Conditions for an energy difference from 2-RDM bounds: 6 electrons in 7 orbitals of V(CN)₂(CH₃)₂⁺ with its V–C10 bond stretched to 4.95 Å

V(CN)₂(CH₃)₂⁺, tetrahedral at the metal, with its V–C10 bond stretched from 2.04 to 4.95 Å. Bond lengths in Å: V–C2 2.00; C4–N5 1.17. We keep 6 electrons in 7 localized RHF/6-31G orbitals, and freeze the other 60. Filled in the mean field: 1 = σ(V–C2), 2 = d(V), 3 = π(C4–N5). Empty: 4 = dxz(V), 5 = d′(V), 6 = dyz(V), 7 = π*(C4–N5).

H = Σ h_pq E_pq + ½ Σ (pq|rs)(E_pq E_rs − δ_qr E_ps), where E_pq = a_p†a_q + b_p†b_q, and a and b annihilate up and down electrons. Our bounds are for this finite model, defined by these rounded integrals, with h_pq = h_qp, (pq|rs) = (qp|rs) = (rs|pq) and all others zero. Repulsion integrals under 5 were replaced by their mean field. All energies are in millihartree.
h11 = −2353, h22 = −2440, h33 = −1783, h44 = −2376, h55 = −2283, h66 = −2348, h77 = −1426, h12 = −39, h13 = 2, h14 = −30, h15 = 29, h16 = −117, h23 = −11, h24 = −12, h25 = −46, h27 = 10, h34 = 63, h35 = 16, h36 = −12, h37 = −103, h46 = 38, h47 = 2, h57 = 8, h67 = −3
(11|11) = 610, (11|22) = 345, (11|33) = 159, (11|44) = 350, (11|55) = 334, (11|66) = 359, (11|77) = 162, (22|22) = 721, (22|33) = 206, (22|44) = 645, (22|55) = 615, (22|66) = 650, (22|77) = 213, (33|33) = 495, (33|44) = 212, (33|55) = 206, (33|66) = 216, (33|77) = 515, (44|44) = 683, (44|55) = 590, (44|66) = 621, (44|77) = 220, (55|55) = 596, (55|66) = 588, (55|77) = 213, (66|66) = 661, (66|77) = 225, (77|77) = 558
(12|12) = 6, (14|14) = 9, (15|15) = 7, (16|16) = 29, (24|24) = 27, (25|25) = 22, (26|26) = 19, (34|34) = 6, (37|37) = 157, (45|45) = 27, (46|46) = 25, (56|56) = 19
(11|12) = 14, (11|14) = −21, (11|15) = −29, (11|16) = −42, (11|24) = 6, (11|25) = 11, (11|27) = −5, (11|34) = −13, (11|37) = 25, (11|46) = 5, (11|47) = 7, (22|14) = 26, (22|16) = 69, (22|25) = 25, (22|27) = −16, (22|34) = −32, (22|35) = −8, (22|36) = 10, (22|37) = 43, (22|46) = −19, (22|47) = 15, (22|67) = −5, (33|16) = 10, (33|27) = 8, (33|34) = 26, (33|36) = −8, (33|37) = −32, (44|12) = 10, (44|14) = 30, (44|16) = 63, (44|25) = 18, (44|27) = −13, (44|34) = −34, (44|35) = −8, (44|36) = 9, (44|37) = 44, (44|46) = −8, (44|47) = 16, (55|14) = 25, (55|16) = 60, (55|25) = 21, (55|27) = −13, (55|34) = −28, (55|35) = −7, (55|36) = 8, (55|37) = 41, (55|47) = 13, (66|12) = 8, (66|14) = 24, (66|16) = 68, (66|25) = 31, (66|27) = −13, (66|34) = −29, (66|35) = −8, (66|36) = 9, (66|37) = 47, (66|46) = −7, (66|47) = 15, (66|67) = −5, (77|16) = 11, (77|27) = 9, (77|34) = 28, (77|36) = −8, (77|37) = −32
(14|16) = 10, (16|25) = 5, (24|56) = −8, (26|45) = 7, (34|37) = −8, (37|47) = 15

Let Δ be the energy of the lowest triplet with 6 electrons less that of the lowest singlet with 6, which is a spin gap within these orbitals. The difference of two lower bounds only estimates Δ. A rigorous window takes each lower bound against the other state's upper bound, so its width is the sum of the two gaps. Which conditions narrow it? The variational 2-RDM (two-electron reduced density matrix) lower bound, or bootstrap, is a semidefinite program. Its unknowns are the one- and two-body moments (expectation values), and it minimizes ⟨H⟩ under conditions that the true state meets. The moments that it finds, the minimizer, need not be those of any state. They can be taken real, and averaged over spin rotations. For an open shell, averaging over rotations makes the program smaller but the bound weaker. We start with the sum rules ⟨N⟩ = 6, ⟨E_pq N⟩ = 6⟨E_pq⟩ and ⟨S²⟩ = 0 for the singlet, or ⟨N⟩ = 6, ⟨E_pq N⟩ = 6⟨E_pq⟩ and ⟨S²⟩ = 2 for the triplet, and with ⟨O†O⟩ ≥ 0 for every O that removes two electrons (the P condition), adds two (Q) or moves one (G). At each step we try further conditions, going on to larger ones, up to a limit, if none gains much. We shortlist them by their results, and from that list keep for both states the cheapest that narrows the window at least nine tenths as much as the best. Where a cost differs between the states we give the larger.

For orbital 1, say, α1 = a1†a1, β1 = b1†b1, α1′ = 1 − α1, n1 = E11, m1 = 2 − n1, q1 = n1 − 1, S1 is its spin, and z1 and s1 project on zero and single occupation. Numbers are computed in floating point unless they are called proved. Proved bounds are rounded outwards. Unproved energies and gains can be off by 1 in their last digit, as we round them so that they add up. Working uses the printed numbers, an expectation value given without working uses the unrounded moments, and a 0 may be a small number rounded.

The upper bounds come from trial states. Their main configurations are given as the number of electrons in each orbital, with their weights rounded down.
With 6 electrons, the lowest singlet eigenvector is at −8538.854, with 2220000 89.1%, 2022000 4.4%, 2200002 3.1%, 2021010 1.0%, 2020200 0.82%, 2020020 0.70%.
With 6 electrons, the lowest triplet eigenvector is at −8565.515, with 2121000 85.8%, 2120010 9.2%, 2101002 2.9%, 2021100 0.45%, 2120001 0.38%, 2100012 0.32%.
They put Δ at −26.661.

Step 1. P, Q and G leave gaps of 0.709 and 1.218. So the difference of the two lower bounds has an error of −0.509, and the window on Δ has width 1.927.

We look at the singlet. We show a few of the moments, rounded, in units of 10⁻⁴. We mostly pick ones that differ a lot from the trial state's, or that a test below depends on.
moment | meaning | trial state | minimizer
z3 | π(C4–N5) empty | 350 | 353
m2m3 | holes in d(V) times holes in π(C4–N5) | 101 | 476
m2n7 | holes in d(V) times electrons in π*(C4–N5) | 108 | 404
m3n5 | holes in π(C4–N5) times electrons in d′(V) | 14 | 262
S2·S3 | spin correlation of d(V) and π(C4–N5) | −1 | −28
E52² | a pair from d(V) to d′(V) | −1784 | −1906
E61² | a pair from σ(V–C2) to dyz(V) | −419 | −545
Against the trial state, the minimizer changes the terms of H that move no electrons by +1.37. Among the others, it saves most on moving a pair from σ(V–C2) to dyz(V) (−0.37), then a pair from d(V) to d′(V) (−0.27), then an electron from dxz(V) to π*(C4–N5) (−0.20).
With K = n4 + n5 + n6 + n7 electrons excited, ⟨K(K − 1)⟩/⟨K⟩ would be 1 for double excitations alone. It is 1.09 in the trial state and 1.41 in the minimizer, whose excitations come in larger bunches.

To find the numbered tests, we scan thousands of simple inequalities at the minimizer, and pick a few that it breaks, favouring short ones with a large estimated gain.

(1) The spin of d(V) can couple to π(C4–N5) only while that holds one electron, and S2·S3 is −¾ in a singlet and ¼ in a triplet. So S2·S3 ≥ −¾ s3.
⟨¾ s3 + S2·S3⟩ = ¾(23) + (−28) = −10.75, which is impossible. The trial state gives 1.

We look at the triplet.
moment | meaning | trial state | minimizer
q4n7 | excess electrons in dxz(V) times electrons in π*(C4–N5) | −118 | −212
S2·S3 | spin correlation of d(V) and π(C4–N5) | 1 | 133
S3·S4 | spin correlation of π(C4–N5) and dxz(V) | 0 | −69
S4·S7 | spin correlation of dxz(V) and π*(C4–N5) | −1 | −102
E74 | an electron from dxz(V) to π*(C4–N5) | −622 | −695
Against the trial state, the minimizer changes the terms of H that move no electrons by +2.69. Among the others, it saves most on moving an electron from dxz(V) to π*(C4–N5) (−0.66), then an electron from π(C4–N5) to dxz(V) (−0.58), then a pair from σ(V–C2) to dyz(V) (−0.52).

(2) W = S3·S4 − 3 S2·S3 vanishes unless π(C4–N5) has an unpaired electron. If only orbital 4 has one too, W ≥ −¾, and if only 2 has, W ≥ −¾. If both have, W is −½ in the quartet and ½ ± ½√13 in the doublets. So, rounding down, W ≥ −(11/8) s3.
⟨(11/8) s3 + S3·S4 − 3 S2·S3⟩ = (11/8)(30) + (−69) − 3(133) ≈ −427, which is impossible. The trial state gives 24.5.

(3) X = α4 + α7 − α3′ takes integer values, so X(X − 1) ≥ 0.
⟨½X(X − 1)⟩ = ⟨α3′ − α3′α4 − α3′α7 + α4α7⟩ = 361 − 165 − 345 + 100 = −49, which is impossible. The trial state gives 4.

Erdahl's T1 condition is ⟨O†O + OO†⟩ ≥ 0 for any sum O of products of three annihilators. The three-body terms cancel. T2 is like T1, but for products of a creator followed by two annihilators. Braces limit O to some orbitals. Three sets in braces give the orbitals for each of O's three factors. Doublet or quartet limits O to that spin. We can ask that a few orbitals have a positive reduced density matrix, with only the electron numbers and spins that the other orbitals can complete. Its higher moments are new unknowns, shared with any other condition on those orbitals.
A condition's cost is its number of Lagrange multipliers: one for an equation or inequality, and r(r + 1)/2 for each spin block with r rows, which makes 3724 for P, Q and G. Its gain is the rise in the bound when we add it and solve again.
To search for good orbitals for a type of condition, we estimate the gains of many choices for one state, solve with up to three of the most promising, and list the best for that state. Other candidates may just take the orbitals of a numbered test. In all we solve with 18 conditions, and list 10.
condition | cost | singlet's gain | triplet's gain | error | width
(2) alone | 1 | 0.000 | 0.035 | −0.474 | 1.892
(3) alone | 1 | 0.000 | 0.066 | −0.443 | 1.861
density matrix of {2,3} | 15 | 0.018 | 0.036 | −0.491 | 1.873
quartet T2 on {3,4,7} | 45 | 0.002 | 0.139 | −0.372 | 1.786
density matrix of {2,3,7} | 105 | 0.109 | 0.148 | −0.470 | 1.670
density matrix of {3,4,7} | 105 | 0.091 | 0.260 | −0.340 | 1.576
(2) for every choice of orbitals | 210 | 0.004 | 0.077 | −0.436 | 1.846
T1 on {1,3,4,7} | 220 | 0.172 | 0.277 | −0.404 | 1.478
T1 on {2,3,4,7} | 220 | 0.103 | 0.297 | −0.315 | 1.527
T1 on {4,7}{1,3,6}{1,2,4,6} | 823 | 0.105 | 0.284 | −0.330 | 1.538
We keep T1 on {1,3,4,7}, and the gaps become 0.537 and 0.941.

Step 2. The triplet has the larger gap.
moment | meaning | trial state | minimizer
q4n7 | excess electrons in dxz(V) times electrons in π*(C4–N5) | −118 | −247
S2·S3 | spin correlation of d(V) and π(C4–N5) | 1 | 94
S2·S7 | spin correlation of d(V) and π*(C4–N5) | 11 | −42
E61² | a pair from σ(V–C2) to dyz(V) | −463 | −609
E72E47 | electrons from d(V) to π*(C4–N5) and from π*(C4–N5) to dxz(V) | 2 | −157

The negative eigenvalues of the whole T1 matrix, over spin orbitals, add up to −865 in those units, with most weight on products of the orbitals 237 (33%), 347 (19%), 156 (6%) and 367 (4%). Those of T2 add up to −3748, led by 2†37 (9%), 3†23 (8%), 7†27 (8%) and 7†47 (6%).

(4) This tests the amplitude for moving an electron from d(V) to dxz(V) with the T1 operators u = b2a3a7 and v = a3a4b7, writing (u,v) for ⟨u†v + vu†⟩.
(u,u) = ⟨β2α3α7 + β2′α3′α7′⟩ = ⟨α3′ − β2α3′ + β2α7 − α3′α7⟩ = 355 − 219 + 206 − 342 = 0
(v,v) = ⟨α3α4β7 + α3′α4′β7′⟩ = ⟨α3′ − α3′α4 − α3′β7 + α4β7⟩ = 355 − 130 − 343 + 126 = 8
(u,v) = ⟨a4†b7†b2a7⟩ = −54
For O = u + v, (O,O) = 0 + 8 + 2(−54) = −100, which is impossible. The trial state gives 13.7.

We solve with 22 conditions, and list 9.
condition | cost | singlet's gain | triplet's gain | error | width
(4) with any coefficients | 3 | 0.000 | 0.029 | −0.375 | 1.449
T1 on {2,3,4,7} | 220 | 0.039 | 0.139 | −0.304 | 1.300
doublet T1 on {4,7}{2,3,6}{3,4,7} | 253 | 0.020 | 0.117 | −0.307 | 1.341
quartet T2 on {2,3,4,7} | 300 | 0.093 | 0.104 | −0.393 | 1.281
T1 on {6,7}{1,2,3}{2,4,5} | 731 | 0.016 | 0.170 | −0.250 | 1.292
quartet T2 on {2,4,5,6}†{2,4,5,7}{3,4,5,7} | 820 | 0.118 | 0.038 | −0.484 | 1.322
T1 on {2,3,4,5,7} | 875 | 0.089 | 0.175 | −0.318 | 1.214
quartet T2 on {2,3,4,5,6,7}†{2,4,5,7}{3,4,5,7} | 1830 | 0.172 | 0.137 | −0.439 | 1.169
T1 on {3,4,7}{3,6,7}{1,2,3,4,5} | 1964 | 0.115 | 0.266 | −0.253 | 1.097
We keep T1 on {3,4,7}{3,6,7}{1,2,3,4,5}, and the gaps become 0.422 and 0.675.

Step 3. The triplet has the larger gap.
moment | meaning | trial state | minimizer
m1n5 | holes in σ(V–C2) times electrons in d′(V) | 3 | 36
m1n6 | holes in σ(V–C2) times electrons in dyz(V) | 38 | 58
m3q4 | holes in π(C4–N5) times excess electrons in dxz(V) | −69 | −165
q4n7 | excess electrons in dxz(V) times electrons in π*(C4–N5) | −118 | −212
E61² | a pair from σ(V–C2) to dyz(V) | −463 | −589

(5) This tests the amplitude for moving an electron from σ(V–C2) to d(V) with the T1 operators u = a1b5a6, v = a1b2a6 and w = a2b5a6.
(u,u) = ⟨α1β5α6 + α1′β5′α6′⟩ = ⟨α1′ − α1′β5 − α1′α6 + β5α6⟩ = 27 − 10 − 18 + 7 = 6
(v,v) = ⟨α1β2α6 + α1′β2′α6′⟩ = ⟨α1′ − α1′β2 − α1′α6 + β2α6⟩ = 27 − 11 − 18 + 171 = 169
(w,w) = ⟨α2β5α6 + α2′β5′α6′⟩ = ⟨1 − α2 − β5 − α6 + α2β5 + α2α6 + β5α6⟩ = 10000 − 4984 − 45 − 513 + 10 + 332 + 7 = 4807
(u,v) = ⟨−b5†b2α1′ + b5†b2α6⟩ = −(−2) + (−32) = −30
(u,w) = ⟨−a2†a1 + a2†a1β5 + a2†a1α6⟩ = −193 + 3 + 7 = −183
(v,w) = ⟨a2†b5†b2a1⟩ = 12
For O = 20u + 3v + w, (O,O) = 400(6) + 9(169) + 4807 + 120(−30) + 40(−183) + 6(12) = −2120, which is impossible. The trial state gives 764.

We solve with 25 conditions, and list 11. From a long list like this one we also drop some at random, but never the best of all for that state.
condition | cost | singlet's gain | triplet's gain | error | width
(5) with any coefficients | 6 | 0.000 | 0.030 | −0.223 | 1.067
density matrix of {2,3,4,7} | 902 | 0.132 | 0.078 | −0.307 | 0.887
density matrix of {1,2,5,6} | 902 | 0.091 | 0.112 | −0.232 | 0.894
density matrix of {1,2,4,6} | 902 | 0.119 | 0.192 | −0.180 | 0.786
quartet T2 on {1,2,4,5,6} | 1275 | 0.101 | 0.027 | −0.327 | 0.969
doublet T1 on {1,2}{2,4,5,7}{1,2,3,5,6,7} | 1830 | 0.028 | 0.068 | −0.213 | 1.001
T1 on {2,4,5,6}{2,5,6,7}{1,3,4,5,6} | 3786 | 0.104 | 0.130 | −0.227 | 0.863
quartet T2 on {1,3,4,5,6,7}†{1,3,4,6,7}{2,3,4,6,7} | 4095 | 0.103 | 0.032 | −0.324 | 0.962
doublet T1 | 6328 | 0.174 | 0.187 | −0.240 | 0.736
all of T1 | 6958 | 0.181 | 0.230 | −0.204 | 0.686
T2 on {3,4,5,7}†{2,3,4,5,6,7}{2,3,4,5,6,7} | 12270 | 0.076 | 0.079 | −0.250 | 0.942
We keep all of T1, and the gaps become 0.241 and 0.445.

Step 4. The triplet has the larger gap.
moment | meaning | trial state | minimizer
m3n5 | holes in π(C4–N5) times electrons in d′(V) | 6 | 61
m3q4 | holes in π(C4–N5) times excess electrons in dxz(V) | −69 | −159
q4n7 | excess electrons in dxz(V) times electrons in π*(C4–N5) | −118 | −200
E74 | an electron from dxz(V) to π*(C4–N5) | −622 | −650
E61² | a pair from σ(V–C2) to dyz(V) | −463 | −517

condition | cost | singlet's gain | triplet's gain | error | width
quartet T2 on {1,2,3,4,6,7}†{1,3,4,5,6,7}{2,3,4,5,6,7} | 8001 | 0.054 | 0.018 | −0.240 | 0.614
quartet T2 | 10878 | 0.087 | 0.020 | −0.271 | 0.579
We keep quartet T2, and the gaps become 0.154 and 0.425. The window is narrower, but the two errors cancel less well than before.

In one more step we find no promising test that differs much from the earlier ones. We solve with 2 conditions, but the one that we would keep narrows the window by only 15%. We stop without it.

T2′ extends T2 by letting each of its two squares add its own single annihilators, on any of the same orbitals, to O.
For comparison, P, Q and G would leave 0.241 and 0.445 with all of T1 at a cost of 6958, or 0.030 and 0.044 with all of T2′ at a cost of 74781.

For the member of the multiplet with Sz = S, which S₊ annihilates, instead of the average over rotations, P, Q and G alone would cost 10675 and leave an energy gap of 0.298 for the triplet.

For the conditions that we kept, the Lagrange multipliers write H as a constant plus terms with nonnegative expectation values (a sum-of-squares certificate, too long to print). Rounding them and the trial states, checking in exact arithmetic and rounding the result outwards proves −8539.009 ≤ E(singlet) ≤ −8538.853 and −8565.941 ≤ E(triplet) ≤ −8565.514.
So −27.088 ≤ Δ ≤ −26.505.